A lower bound from an effective Hamiltonian: H₅⁻ on a cubic lattice with spacing 2.40 Å

H₅⁻, on the sites (0,0,0), (0,1,0), (0,1,1), (1,0,0), (1,1,1) of a cubic lattice with spacing 2.40 Å. We keep all 6 electrons, in 5 delocalized RHF/6-31G orbitals, named by their main parts. Filled in the mean field: 1 = s(H1) + s(H2) + s(H3) + s(H4) + s(H5), 2 = s(H1) − s(H3) + s(H4) − s(H5), 3 = s(H2) − s(H4) − s(H5). Empty: 4 = s(H1) − s(H3) − s(H4) + s(H5), 5 = s(H1) − s(H2) + s(H3) − s(H4) − s(H5).
H = Σ h_pq E_pq + ½ Σ (pq|rs) (E_pq E_rs − δ_qr E_ps), where E_pq = a†_p↑ a_q↑ + a†_p↓ a_q↓. It is defined by these rounded integrals, in millihartree, with h_pq = h_qp and (pq|rs) = (qp|rs) = (rs|pq). Any others are small, and are set to zero.
h11 = −1266, h22 = −1208, h33 = −1175, h44 = −1138, h55 = −1162, h13 = −35, h15 = 3, h24 = −26, h35 = 28
(11|11) = 269, (11|22) = 253, (11|33) = 241, (11|44) = 252, (11|55) = 286, (22|22) = 271, (22|33) = 229, (22|44) = 280, (22|55) = 253, (33|33) = 291, (33|44) = 253, (33|55) = 263, (44|44) = 310, (44|55) = 254, (55|55) = 333
(12|12) = 97, (13|13) = 69, (14|14) = 64, (15|15) = 81, (23|23) = 51, (24|24) = 104, (25|25) = 65, (34|34) = 84, (35|35) = 87, (45|45) = 96
(11|13) = 28, (11|15) = 12, (11|24) = 36, (11|35) = −24, (22|13) = −16, (22|15) = 34, (22|24) = 15, (22|35) = 27, (33|13) = 4, (33|15) = −56, (33|24) = −47, (33|35) = −20, (44|13) = −36, (44|15) = 22, (44|24) = −16, (44|35) = 46, (55|13) = 57, (55|15) = −4, (55|24) = 49, (55|35) = −60
(12|14) = 29, (12|23) = −35, (12|25) = 44, (12|34) = 62, (12|45) = 93, (13|15) = −11, (13|24) = 53, (13|35) = −73, (14|23) = 35, (14|25) = 62, (14|34) = −30, (14|45) = 26, (15|24) = 62, (15|35) = 37, (23|25) = 24, (23|34) = −63, (23|45) = −37, (24|35) = −36, (25|34) = −14, (25|45) = 42, (34|45) = 65

The aim is a lower bound on the lowest singlet level of one symmetry from a small matrix. The search is for the few configurations that have to be treated exactly. The exact low levels and their states were computed first, by diagonalization. No proof relies on them, but they were used to pose the problem, and help to choose the symmetry, where to start, which bounds to try or keep and when to stop. A ket such as |22u0d⟩ is the normalized, spin-adapted configuration with those occupations n1, n2, …, where u and d are single electrons that raise and lower the running spin by ½ (Condon–Shortley phases, creators in orbital order). Numbers are shown rounded, so 0.00 need not be exactly zero, and bounds are rounded outwards. Any number whose inputs aren't all shown comes from unrounded values, and a list of the lowest or largest may stop within a tie.

Setting up
Every term of H conserves the parity of n2 + n4. E₁ ≤ E₂ ≤ … are the levels of H on the 28 singlet configurations of 6 electrons with n2 + n4 even.
Measure energies from ⟨22200|H|22200⟩ = 2h11 + 2h22 + 2h33 + (11|11) + (22|22) + (33|33) + 4(11|22) + 4(11|33) + 4(22|33) − 2(12|12) − 2(13|13) − 2(23|23) = −2·1266 − 2·1208 − 2·1175 + 269 + 271 + 291 + 4·253 + 4·241 + 4·229 − 2·97 − 2·69 − 2·51 = −4009. The mean field of |22200⟩, F_pq = h_pq + Σ_r n_r [(pq|rr) − ½(pr|rq)], has F11 = −175, F22 = −121, F33 = −64, F44 = 180 and F55 = 209, with the rest at most 1 in size.
The lowest diagonal energies:
  |22200⟩ at 0
  ⟨22u0d|H|22u0d⟩ = F55 − F33 − (33|55) + 2(35|35) = 209 + 64 − 263 + 2·87 = 184
  ⟨2u2d0|H|2u2d0⟩ = F44 − F22 − (22|44) + 2(24|24) = 180 + 121 − 280 + 2·104 = 229
  |22020⟩ at 245

Round 1
Gershgorin's theorem, with positive weights w, comes from a square (w_g c_f ± w_f c_g)² in the amplitudes of each two coupled configurations. Outside a chosen model space, it puts H above the diagonal matrix G_f = H_ff − R_f/w_f, with R_f = Σ |H_fg| w_g over the others outside. If the model space has m configurations, then by min-max level m + 1 is at least the lowest row G_f.
Take |22200⟩ as the model space. To reach a target t, start at w = 1 and keep raising each weight to the first whole number above R_f/(H_ff − t).
Take the target t = 0.2 H_ff − 790, the best for the fold below of ten that were tried, each raised by bisection as far as limited weights allow. 12 rows fall short, the worst needing 1288/1050 = 1.2 for |2udud⟩, 1364/1096 = 1.2 for |20202⟩ and 1417/1167 = 1.2 for |ud2ud⟩. The weights settle at 36 for |2udud⟩; 35 for |20202⟩; 34 for |ud2ud⟩; 33 for |udud2⟩; 32 for |22u0d⟩ and |u2d02⟩; 31 for |20u2d⟩; 16 to 30 for 20 more. For example:
  |2udud⟩: 325 − (142.8·32 to |22u0d⟩ + 101·33 to |udud2⟩ + 29086 to 20 others)/36 = −702.5
Let i and j run over a model space, and on the span of the other configurations let H be at least a diagonal matrix with entries b_f > e. Completing the square in their amplitudes folds them into the effective Hamiltonian M_ij = H_ij − Σ_f H_if H_fj/(b_f − e) (Löwdin's partitioning). As H − e has no more negative eigenvalues than M − e, and M falls as e rises, level k is at least the lesser of e and M's k-th eigenvalue.
Fold into |22200⟩, with b_f = 0.2 H_ff − 790 and e = −801. This e is a round value near the best one, which was found numerically. The largest terms:
  |22020⟩: coupling 84; H_ff = 245, b_f − e = 60
  |22002⟩: coupling 87; H_ff = 292, b_f − e = 69
  |20220⟩: coupling 104; H_ff = 271, b_f − e = 65
  |ud2ud⟩: coupling −124; H_ff = 471, b_f − e = 105
Then:
  M11 = 0 − 104²/65 − 124²/105 − 84²/60 − … = −809.31
So E₁ ≥ −809.4.
A configuration with the coupling v to M's eigenvector costs the bound v²/(b_f − e), against a second-order estimate of v²/(H_ff − e). Moving it into the model space should save about the difference, but moving in a low configuration may instead raise every b_f.
Candidates:
  |2udud⟩: H_ff = 325, v = 50, cost 33, estimate 2.2
  |20220⟩: H_ff = 271, v = 104, cost 166, estimate 10
  |20202⟩: H_ff = 382, v = 65, cost 48, estimate 3.6
  |ud2ud⟩: H_ff = 471, v = −124, cost 146, estimate 12
Moving in each one, with a new scan of the targets for each:
  |2udud⟩, with t = −700: E₁ ≥ −756
  |20220⟩, with t = 0.2 H_ff − 760: E₁ ≥ −760
  |20202⟩, with t = 0.2 H_ff − 720: E₁ ≥ −737
  |ud2ud⟩, with t = 0.2 H_ff − 720: E₁ ≥ −788

Round 2
Take |22200⟩ and |20202⟩ as the model space.
Take the target t = 0.2 H_ff − 720. 12 rows fall short, the worst needing 1228/980 = 1.3 for |2udud⟩, 1185/1016 = 1.2 for |u2d02⟩ and 1293/1097 = 1.2 for |ud2ud⟩. The weights settle at 37 for |2udud⟩; 35 for |22u0d⟩; 34 for |u2d02⟩; 33 for |ud2ud⟩ and |udud2⟩; 32 for |u2d20⟩; 31 for |20u2d⟩; 17 to 30 for 19 more. For example:
  |2udud⟩: 325 − (143·35 to |22u0d⟩ + 101·33 to |udud2⟩ + 27827 to 19 others)/37 = −652
Fold into |22200⟩ and |20202⟩, with b_f = 0.2 H_ff − 720 and e = −737. The largest terms:
  |22002⟩: couplings 87, 51; H_ff = 292, b_f − e = 75
  |20220⟩: couplings 104, 96; H_ff = 271, b_f − e = 71
  |uu2dd⟩: couplings 0, −107; H_ff = 399, b_f − e = 97
  |ud2ud⟩: couplings −124, 124; H_ff = 471, b_f − e = 111
  |02202⟩: couplings 81, 97; H_ff = 388, b_f − e = 95
Then:
  M11 = 0 − 104²/71 − 124²/111 − 84²/66 − … = −705.2
  M22 = 382 − 124²/111 − 96²/71 − 107²/97 − … = −734.9
  M12 = 65 − 104·96/71 + 124·124/111 − 81·97/95 + … = −4.1
M's lower triangle:
  |22200⟩: −705.22
  |20202⟩: −4.1, −734.87
Its eigenvalues are −735.4 and −704.7. So E₁ ≥ −737.
The eigenvector for E₁ is (0.14, 0.99). Candidates:
  |22u0d⟩: H_ff = 184, v = −33, cost 21, estimate 1.2
  |2udud⟩: H_ff = 325, v = −53, cost 34, estimate 2.6
  |20220⟩: H_ff = 271, v = 109, cost 167, estimate 12
  |uu2dd⟩: H_ff = 399, v = −106, cost 117, estimate 10
  |02202⟩: H_ff = 388, v = 107, cost 121, estimate 10
Moving in each pair, with a new scan of the targets for each, but keeping equal weights where they do nearly as well:
  |22u0d⟩ and |2udud⟩, with t = −560: E₁ ≥ −654
  |22u0d⟩ and |20220⟩, with t = 0.2 H_ff − 640: E₁ ≥ −680
  |22u0d⟩ and |uu2dd⟩, with t = 0.2 H_ff − 630: E₁ ≥ −671
  |22u0d⟩ and |02202⟩, with t = 0.2 H_ff − 630: E₁ ≥ −665
  |2udud⟩ and |20220⟩, with t = 0.2 H_ff − 630: E₁ ≥ −672
  |2udud⟩ and |uu2dd⟩, with t = 0.2 H_ff − 620: E₁ ≥ −677
  |2udud⟩ and |02202⟩, with equal weights: E₁ ≥ −740
  |20220⟩ and |uu2dd⟩, with t = 0.2 H_ff − 670: E₁ ≥ −691
  |20220⟩ and |02202⟩, with t = 0.4 H_ff − 740: E₁ ≥ −696
  |uu2dd⟩ and |02202⟩, with t = 0.2 H_ff − 660: E₁ ≥ −687

Round 3
Take |22200⟩, |20202⟩, |22u0d⟩ and |2udud⟩ as the model space.
Take the target t = −560. Nine rows fall short, the worst needing 1008/917 = 1.1 for |u2d20⟩, 1139/969 = 1.2 for |02220⟩ and 1163/1031 = 1.1 for |ud2ud⟩. The weights settle at 8 for |02220⟩ and |ud2ud⟩; 4 to 7 for 22 more. For example:
  |ud2ud⟩: 471 − (124·8 to |02220⟩ + 139.5·7 to |udud2⟩ + 5495 to 17 others)/8 = −462
Fold into |22200⟩, |20202⟩, |22u0d⟩ and |2udud⟩, with b_f = G_f and e = −654. The largest terms:
  |22020⟩: couplings 84, 0, 92, −60; H_ff = 245, b_f − e = 96
  |20220⟩: couplings 104, 96, 0, −38; H_ff = 271, b_f − e = 101
  |20u2d⟩: couplings 0, −92, 104, 102; H_ff = 411, b_f − e = 113
  |u2d02⟩: couplings −52, 49, −125, −88; H_ff = 370, b_f − e = 142
  |uu2dd⟩: couplings 0, −107, −22, −58; H_ff = 399, b_f − e = 98
  |ud2ud⟩: couplings −124, 124, 62, −68.5; H_ff = 471, b_f − e = 192
Then:
  M11 = 0 − 104²/101 − 124²/192 − 84²/96 − … = −436.2
  M22 = 382 − 107²/98 − 96²/101 − 124²/192 − … = −377.8
  M33 = 184 − 125²/142 − 104²/113 − 92²/96 − … = −279.0
  M44 = 325 − 102²/113 − 88²/97 − 88²/98 − … = −309.3
  M24 = −60 + 92·102/113 − 107·58/98 + 62·81/95 + … = 188.0
M's lower triangle:
  |22200⟩: −436.2
  |20202⟩: −11.9, −377.8
  |22u0d⟩: −51.6, −3.2, −279.0
  |2udud⟩: 112.9, 188.04, −251.84, −309.3
Its eigenvalues are −646.8, −447.6, −339.9 and 32.0. So E₁ ≥ −654.
The eigenvector for E₁ is (−0.30, −0.49, 0.43, 0.70). Candidates:
  |20220⟩: H_ff = 271, v = −105, cost 108, estimate 12
  |20u2d⟩: H_ff = 411, v = 161, cost 228, estimate 24
  |u2d02⟩: H_ff = 370, v = −124, cost 108, estimate 15
  |ud2ud⟩: H_ff = 471, v = −45, cost 11, estimate 1.8
  |02220⟩: H_ff = 409, v = −19, cost 2.0, estimate 0.34
Moving in each pair, with a new scan of the targets for each, but keeping equal weights where they do nearly as well:
  |20220⟩ and |20u2d⟩, with t = 0.2 H_ff − 540: E₁ ≥ −568
  |20220⟩ and |u2d02⟩, with t = 0.2 H_ff − 530: E₁ ≥ −570
  |20220⟩ and |ud2ud⟩, with t = −490: E₁ ≥ −586
  |20220⟩ and |02220⟩, with t = 0.2 H_ff − 530: E₁ ≥ −591
  |20u2d⟩ and |u2d02⟩, with t = 0.2 H_ff − 530: E₁ ≥ −589
  |20u2d⟩ and |ud2ud⟩, with t = −470: E₁ ≥ −587
  |20u2d⟩ and |02220⟩, with t = −470: E₁ ≥ −575
  |u2d02⟩ and |ud2ud⟩, with equal weights: E₁ ≥ −657
  |u2d02⟩ and |02220⟩, with t = 0.2 H_ff − 500: E₁ ≥ −575
  |ud2ud⟩ and |02220⟩, with t = −470: E₁ ≥ −581

Round 4
Take |22200⟩, |20202⟩, |22u0d⟩, |2udud⟩, |20220⟩ and |20u2d⟩ as the model space.
Take the target t = 0.2 H_ff − 540. 11 rows fall short, the worst needing 972/836 = 1.2 for |u2d02⟩, 1042/867 = 1.2 for |02220⟩ and 1039/901 = 1.2 for |u202d⟩. The weights settle at 36 for |22002⟩, |u2d02⟩, |02220⟩ and |u202d⟩; 35 for |02202⟩; 34 for |u2d20⟩ and |uudd2⟩; 21 to 33 for 15 more. For example:
  |22002⟩: 292 − (124.5·33 to |2u0d2⟩ + 103·36 to |u2d02⟩ + 19788 to 9 others)/36 = −475
Fold into |22200⟩, |20202⟩, |22u0d⟩, |2udud⟩, |20220⟩ and |20u2d⟩, with b_f = 0.2 H_ff − 540 and e = −568. The largest terms:
  |22020⟩: couplings 84, 0, 92, −60, 51, 34; H_ff = 245, b_f − e = 77
  |22002⟩: couplings 87, 51, −55, −38, 0, 0; H_ff = 292, b_f − e = 86
  |u2d02⟩: couplings −52, 49, −125, −88, 0, 0; H_ff = 370, b_f − e = 102
  |uu2dd⟩: couplings 0, −107, −22, −58, 107, −65; H_ff = 399, b_f − e = 108
  |ud2ud⟩: couplings −124, 124, 62, −68.5, 124, −50; H_ff = 471, b_f − e = 122
  |udud2⟩: couplings 0, 89, 88, −101, 0, −88; H_ff = 559, b_f − e = 140
  |u0d22⟩: couplings 0, 42, 0, 88, −52, −119; H_ff = 537, b_f − e = 135
Then:
  M11 = 0 − 124²/122 − 84²/77 − 87²/86 − … = −463.7
  M22 = 382 − 124²/122 − 107²/108 − 97²/106 − … = −370.3
  M33 = 184 − 125²/102 − 92²/77 − 88²/140 − … = −302.2
  M44 = 325 − 81²/80 − 88²/99 − 88²/102 − … = −285.1
  M24 = −60 + 124·68.5/122 + 89·101/140 + 62·81/80 + … = 190.1
M's lower triangle:
  |22200⟩: −463.7
  |20202⟩: 98.36, −370.32
  |22u0d⟩: −48.1, −94.1, −302.2
  |2udud⟩: 63.92, 190.15, −155.55, −285.14
  |20220⟩: 74.1, 42.34, −115.22, 123.4, −299.02
  |20u2d⟩: −37.94, 4.76, 26.0, 88.75, 119.23, −153.5
Its lowest eigenvalues are −564.15, −514.4, −427.9, −362.4 and −127.2. So E₁ ≥ −568.

A trial state for E₁
Let ψ be the normalized lowest state in a trial space of selected configurations, with the mean μ (an upper bound), the residual r = (H − μ)ψ and the variance σ² = |r|². Select |22200⟩, |20202⟩, |22u0d⟩, |2udud⟩, |20220⟩ and |20u2d⟩. Then μ = −55.8 and σ² = 48900. Here ψ = 0.89|22200⟩ − 0.28|20220⟩ − 0.26|2udud⟩ − 0.21|22u0d⟩ − 0.11|20202⟩ + 0.08|20u2d⟩.

Result
So E₁ lies in [−568, −55.8], a window of 512.2. Diagonalization gives E₁ = −181.9 and E₂ = −142 (computed).

A second case: H₅⁻ on a cubic lattice with spacing 1.30 Å

H₅⁻, on the sites (0,0,0), (0,1,0), (0,1,1), (1,0,0), (1,1,1) of a cubic lattice with spacing 1.30 Å. We keep all 6 electrons, in 5 delocalized RHF/6-31G orbitals, named by their main parts. Filled in the mean field: 1 = s(H1) + s(H2) + s(H3) + s(H4) + s(H5), 2 = s(H1) − s(H3) + s(H4) − s(H5), 3 = s(H2) − s(H4) − s(H5). Empty: 4 = s(H1) − s(H3) − s(H4) + s(H5), 5 = s(H1) − s(H2) + s(H3).
Now H has these integrals:
h11 = −1995, h22 = −1716, h33 = −1600, h44 = −1429, h55 = −1487, h13 = −38, h15 = 15, h24 = −30, h35 = 26
(11|11) = 409, (11|22) = 366, (11|33) = 350, (11|44) = 373, (11|55) = 417, (22|22) = 373, (22|33) = 324, (22|44) = 383, (22|55) = 358, (33|33) = 362, (33|44) = 354, (33|55) = 348, (44|44) = 424, (44|55) = 362, (55|55) = 469
(12|12) = 103, (13|13) = 78, (14|14) = 56, (15|15) = 83, (23|23) = 45, (24|24) = 99, (25|25) = 57, (34|34) = 81, (35|35) = 62, (45|45) = 85
(11|13) = 35, (11|24) = 33, (11|35) = −25, (22|13) = −12, (22|15) = 32, (22|24) = 13, (22|35) = 17, (33|13) = −6, (33|15) = −42, (33|24) = −38, (33|35) = −11, (44|13) = −30, (44|15) = 24, (44|24) = −15, (44|35) = 34, (55|13) = 72, (55|15) = −12, (55|24) = 63, (55|35) = −59
(12|14) = 22, (12|23) = −32, (12|25) = 50, (12|34) = 71, (12|45) = 86, (13|15) = −12, (13|24) = 62, (13|35) = −57, (14|23) = 34, (14|25) = 48, (14|34) = −19, (14|45) = 28, (15|24) = 49, (15|35) = 42, (23|25) = 12, (23|34) = −50, (23|45) = −22, (24|35) = −24, (25|34) = 8, (25|45) = 53, (34|45) = 59

The aim is a lower bound on the lowest singlet level of one symmetry from a small matrix. The search is for the few configurations that have to be treated exactly. Again the exact levels and states were used to pose the problem, and help to choose the symmetry, where to start, which bounds to try or keep and when to stop.

Setting up
Every term of H conserves the parity of n2 + n4. E₁ ≤ E₂ ≤ … are the levels of H on the 28 singlet configurations of 6 electrons with n2 + n4 even.
Measure energies from ⟨22200|H|22200⟩ = 2h11 + 2h22 + 2h33 + (11|11) + (22|22) + (33|33) + 4(11|22) + 4(11|33) + 4(22|33) − 2(12|12) − 2(13|13) − 2(23|23) = −2·1995 − 2·1716 − 2·1600 + 409 + 373 + 362 + 4·366 + 4·350 + 4·324 − 2·103 − 2·78 − 2·45 = −5770. The mean field of |22200⟩ has F11 = −335, F22 = −111, F33 = −13, F44 = 555 and F55 = 557, with the rest at most 2 in size.
The lowest diagonal energies:
  |22200⟩ at 0
  ⟨22u0d|H|22u0d⟩ = F55 − F33 − (33|55) + 2(35|35) = 557 + 13 − 348 + 2·62 = 346
  ⟨2u2d0|H|2u2d0⟩ = F44 − F22 − (22|44) + 2(24|24) = 555 + 111 − 383 + 2·99 = 481
  |u220d⟩ at 641, |22020⟩ at 668

Round 1
Take |22200⟩ as the model space.
Take the target t = 0.2 H_ff − 280, the best for the fold below of ten that were tried, each raised by bisection as far as limited weights allow. 10 rows fall short, the worst needing 891/557 = 1.6 for |22u0d⟩, 1159/887 = 1.3 for |2udud⟩ and 1270/968 = 1.3 for |20202⟩. The weights settle at 37 for |22u0d⟩; 30 for |2udud⟩; 27 for |22002⟩ and |20202⟩; 25 for |2u2d0⟩; 24 for |u2d02⟩ and |ud2ud⟩; 8 to 23 for 20 more. For example:
  |22u0d⟩: 346 − (145·30 to |2udud⟩ + 99·22 to |20u2d⟩ + 14043 to 16 others)/37 = −210
Fold into |22200⟩, with b_f = 0.2 H_ff − 280 and e = −282. This e is a round value near the best one, which was found numerically. The largest terms:
  |22020⟩: coupling 81; H_ff = 668, b_f − e = 136
  |20220⟩: coupling 99; H_ff = 795, b_f − e = 161
  |ud2ud⟩: coupling −97; H_ff = 1090.5, b_f − e = 220
  |02202⟩: coupling 83; H_ff = 1160, b_f − e = 234
Then:
  M11 = 0 − 99²/161 − 81²/136 − 97²/220 − … = −282.03
So E₁ ≥ −282.1.
Candidates:
  |22u0d⟩: H_ff = 346, v = −1.4, cost 0.028, estimate 0.003
  |22020⟩: H_ff = 668, v = 81, cost 48, estimate 6.9
  |2udud⟩: H_ff = 758.5, v = 16, cost 1.7, estimate 0.25
  |20220⟩: H_ff = 795, v = 99, cost 61, estimate 9.1
  |ud2ud⟩: H_ff = 1090.5, v = −97, cost 43, estimate 6.9
Moving in each pair, with a new scan of the targets for each:
  |22u0d⟩ and |22020⟩, with t = −40: E₁ ≥ −202
  |22u0d⟩ and |2udud⟩, with t = −10: E₁ ≥ −200
  |22u0d⟩ and |20220⟩, with t = −40: E₁ ≥ −178
  |22u0d⟩ and |ud2ud⟩, with t = −20: E₁ ≥ −203
  |22020⟩ and |2udud⟩, with t = −60: E₁ ≥ −194
  |22020⟩ and |20220⟩, with t = 0.2 H_ff − 230: E₁ ≥ −209
  |22020⟩ and |ud2ud⟩, with t = −90: E₁ ≥ −223
  |2udud⟩ and |20220⟩, with t = 0.2 H_ff − 180: E₁ ≥ −203
  |2udud⟩ and |ud2ud⟩, with t = 0.3 H_ff − 230: E₁ ≥ −232
  |20220⟩ and |ud2ud⟩, with t = 0.3 H_ff − 290: E₁ ≥ −221

Round 2
Take |22200⟩, |22u0d⟩ and |20220⟩ as the model space.
Take the target t = −40. Nine rows fall short, the worst needing 748/521 = 1.4 for |2u2d0⟩, 982/743 = 1.3 for |22002⟩ and 1168/900 = 1.3 for |20202⟩. The weights settle at 8 for |2u2d0⟩ and |22002⟩; 7 for |2udud⟩ and |20202⟩; 2 to 6 for 21 more. For example:
  |22002⟩: 703 − (151·6 to |u2d02⟩ + 141·6 to |2u0d2⟩ + 3629 to 11 others)/8 = 30
Fold into |22200⟩, |22u0d⟩ and |20220⟩, with b_f = G_f and e = −178. The largest terms:
  |22020⟩: couplings 81, 83, 45; H_ff = 668, b_f − e = 246
  |2udud⟩: couplings 16, −145, −20; H_ff = 758.5, b_f − e = 148
  |20202⟩: couplings 57, −17, 85; H_ff = 860, b_f − e = 151
  |u2d02⟩: couplings −59, −89, 0; H_ff = 974, b_f − e = 183
  |ud2ud⟩: couplings −97, 68, 123; H_ff = 1090.5, b_f − e = 275
Then:
  M11 = 0 − 97²/275 − 81²/246 − 83²/289 − … = −171.1
  M22 = 346 − 145²/148 − 99²/176 − 89²/183 − … = −26.7
  M33 = 795 − 123²/275 − 85²/151 − 85²/160 − … = 529.1
  M13 = 99 + 97·123/275 − 57·85/151 − 56·103/347 + … = 63.9
  M23 = 0 − 68·123/275 − 145·20/148 + 34·85/160 + … = −24.0
M's lower triangle:
  |22200⟩: −171.1
  |22u0d⟩: 9.0, −26.7
  |20220⟩: 63.9, −24.0, 529.12
Its eigenvalues are −177.7, −26.8 and 535.9. So E₁ ≥ −178.
The eigenvector for E₁ is (0.99, −0.07, −0.09). Candidates:
  |22002⟩: H_ff = 703, v = 66.7, cost 21, estimate 5.05
  |2u2d0⟩: H_ff = 481, v = 6.85, cost 0.27, estimate 0.071
  |ud2ud⟩: H_ff = 1090.5, v = −113, cost 46, estimate 10
  |02202⟩: H_ff = 1160, v = 81, cost 23, estimate 4.9
Moving in each pair, with a new scan of the targets for each:
  |22002⟩ and |2u2d0⟩, with t = 80: E₁ ≥ −138
  |22002⟩ and |ud2ud⟩, with t = 60: E₁ ≥ −132
  |22002⟩ and |02202⟩, with t = 40: E₁ ≥ −142
  |2u2d0⟩ and |ud2ud⟩, with t = 60: E₁ ≥ −165
  |2u2d0⟩ and |02202⟩, with t = 0.2 H_ff − 90: E₁ ≥ −158
  |ud2ud⟩ and |02202⟩, with t = 0.2 H_ff − 90: E₁ ≥ −145

Round 3
Take |22200⟩, |22u0d⟩, |20220⟩, |22002⟩ and |ud2ud⟩ as the model space.
Take the target t = 60. Six rows fall short, the worst needing 728/421 = 1.7 for |2u2d0⟩, 901/698.5 = 1.3 for |2udud⟩ and 999/800 = 1.2 for |20202⟩. The weights settle at 7 for |2u2d0⟩; 5 for |2udud⟩ and |20202⟩; 2 to 4 for 19 more; 1 elsewhere. For example:
  |2u2d0⟩: 481 − (105·4 to |u2d20⟩ + 75·5 to |20202⟩ + 1890 to 12 others)/7 = 97
Fold into |22200⟩, |22u0d⟩, |20220⟩, |22002⟩ and |ud2ud⟩, with b_f = G_f and e = −132. The largest terms:
  |22020⟩: couplings 81, 83, 45, 85, 0; H_ff = 668, b_f − e = 251
  |2udud⟩: couplings 16, −145, −20, −20, −73.5; H_ff = 758.5, b_f − e = 205
  |2u0d2⟩: couplings 0, −56, 0, 141, −40; H_ff = 1140, b_f − e = 295
  |20202⟩: couplings 57, −17, 85, 45, 124; H_ff = 860, b_f − e = 285
  |u2d02⟩: couplings −59, −89, 0, 151, 14; H_ff = 974, b_f − e = 315
  |udud2⟩: couplings 0, 69, 0, −96, 136; H_ff = 1403, b_f − e = 194
Then:
  M11 = 0 − 81²/251 − 83²/413 − 55²/260 − … = −87.3
  M22 = 346 − 145²/205 − 99²/320 − 83²/251 − … = 102.2
  M33 = 795 − 83²/199 − 85²/259 − 85²/285 − … = 634.7
  M44 = 703 − 151²/315 − 141²/295 − 96²/194 − … = 390.2
  M25 = 67.9 − 145·73.5/205 − 69·136/194 + 99·57/320 + … = −1.3
M's lower triangle:
  |22200⟩: −87.3
  |22u0d⟩: −30.7, 102.2
  |20220⟩: 44.2, −5.9, 634.7
  |22002⟩: 30.1, −11.3, −50.0, 390.2
  |ud2ud⟩: −165.4, −1.3, 95.8, 31.6, 717.1
Its eigenvalues are −131.7, 104.8, 381.0, 606.6 and 796.2. So E₁ ≥ −132.
The eigenvector for E₁ is (0.97, 0.12, −0.08, −0.07, 0.20). Candidates:
  |22020⟩: H_ff = 668, v = 78.4, cost 24, estimate 7.7
  |2u2d0⟩: H_ff = 481, v = 5.39, cost 0.13, estimate 0.047
  |2udud⟩: H_ff = 758.5, v = −14, cost 0.94, estimate 0.22
  |u2d02⟩: H_ff = 974, v = −76.5, cost 19, estimate 5.3
  |02202⟩: H_ff = 1160, v = 101, cost 25, estimate 7.9
Moving in each pair, with a new scan of the targets for each:
  |22020⟩ and |2u2d0⟩, with t = 90: E₁ ≥ −106.0
  |22020⟩ and |2udud⟩, with t = 170: E₁ ≥ −102.4
  |22020⟩ and |u2d02⟩, with t = 20: E₁ ≥ −98.2
  |22020⟩ and |02202⟩, with t = 0.3 H_ff − 90: E₁ ≥ −98.4
  |2u2d0⟩ and |2udud⟩, with t = 270: E₁ ≥ −107.1
  |2u2d0⟩ and |u2d02⟩, with t = 220: E₁ ≥ −110.9
  |2u2d0⟩ and |02202⟩, with t = 200: E₁ ≥ −99.6
  |2udud⟩ and |u2d02⟩, with t = 30: E₁ ≥ −107.3
  |2udud⟩ and |02202⟩, with t = 160: E₁ ≥ −97.5
  |u2d02⟩ and |02202⟩, with t = 120: E₁ ≥ −98.2

Round 4
Take |22200⟩, |22u0d⟩, |20220⟩, |22002⟩, |ud2ud⟩, |2udud⟩ and |02202⟩ as the model space.
Take the target t = 160. Seven rows fall short, the worst needing 683/321 = 2.1 for |2u2d0⟩, 717/637.5 = 1.1 for |2uudd⟩ and 844/700 = 1.2 for |20202⟩. The weights settle at 8 for |2u2d0⟩; 5 for |2uudd⟩ and |20202⟩; 2 to 4 for 17 more; 1 elsewhere. For example:
  |2u2d0⟩: 481 − (105·4 to |u2d20⟩ + 75·5 to |20202⟩ + 1756 to 11 others)/8 = 162
Fold into |22200⟩, |22u0d⟩, |20220⟩, |22002⟩, |ud2ud⟩, |2udud⟩ and |02202⟩, with b_f = G_f and e = −97.5. The largest terms:
  |22020⟩: couplings 81, 83, 45, 85, 0, −52, 0; H_ff = 668, b_f − e = 261
  |2u0d2⟩: couplings 0, −56, 0, 141, −40, 89, 0; H_ff = 1140, b_f − e = 346
  |20202⟩: couplings 57, −17, 85, 45, 124, −52, 103; H_ff = 860, b_f − e = 339
  |20u2d⟩: couplings 0, 99, −20, 0, −57, 93, 0; H_ff = 1097, b_f − e = 350
  |u2d02⟩: couplings −59, −89, 0, 151, 14, −87, 93; H_ff = 974, b_f − e = 444
  |udud2⟩: couplings 0, 69, 0, −96, 136, −98, 80; H_ff = 1403, b_f − e = 374
  |02220⟩: couplings 56, 0, 103, 0, 124, 0, 85; H_ff = 1233, b_f − e = 557
Then:
  M11 = 0 − 81²/261 − 57²/339 − 55²/357 − … = −59.6
  M22 = 346 − 99²/350 − 83²/261 − 89²/444 − … = 233.8
  M33 = 795 − 85²/339 − 103²/557 − 85²/385 − … = 676.4
  M44 = 703 − 141²/346 − 151²/444 − 85²/261 − … = 469.1
  M56 = −73.5 + 136·98/374 + 124·52/339 + 57·93/350 + … = 31.9
M's lower triangle:
  |22200⟩: −59.6
  |22u0d⟩: −33.7, 233.8
  |20220⟩: 49.3, 3.7, 676.4
  |22002⟩: 41.0, −24.5, −45.15, 469.12
  |ud2ud⟩: −139.6, 75.5, 84.9, 29.4, 880.6
  |2udud⟩: 34.3, −166.9, 32.1, −62.4, 31.9, 560.8
  |02202⟩: 69.4, 44.8, −78.3, 39.3, 50.3, 71.8, 983.4
Its lowest eigenvalues are −97.5, 140.8, 460.6, 591.5 and 693.3. So E₁ ≥ −97.5.

A trial state for E₁
Select |22200⟩, |22u0d⟩, |20220⟩, |22002⟩, |ud2ud⟩, |2udud⟩ and |02202⟩. Then μ = −35.6 and σ² = 19700. Here ψ = 0.98|22200⟩ − 0.13|20220⟩ + 0.11|ud2ud⟩ − 0.08|22002⟩ − 0.07|02202⟩ − 0.03|22u0d⟩ − 0.02|2udud⟩.
The largest |r| are 70 on |u2d02⟩, 65 on |22020⟩ and 51 on |2uudd⟩. Totals above each cut:
  above 50: three configurations, gain 14, share 60%
  above 30: five configurations, gain 18, share 83%
  above 20: seven configurations, gain 19, share 91%
  above 10: 13 configurations, gain 21, share 98%
Here the gains are second-order estimates, and the shares are parts of |r|². Add all above 20, and then any whose new residuals are above it, which takes the trial space from seven to 16 configurations. Then μ = −58.07 and σ² = 513.

Result
So E₁ lies in [−97.5, −58], a window of 39.5. Diagonalization gives E₁ = −58.55 and E₂ = 214 (computed).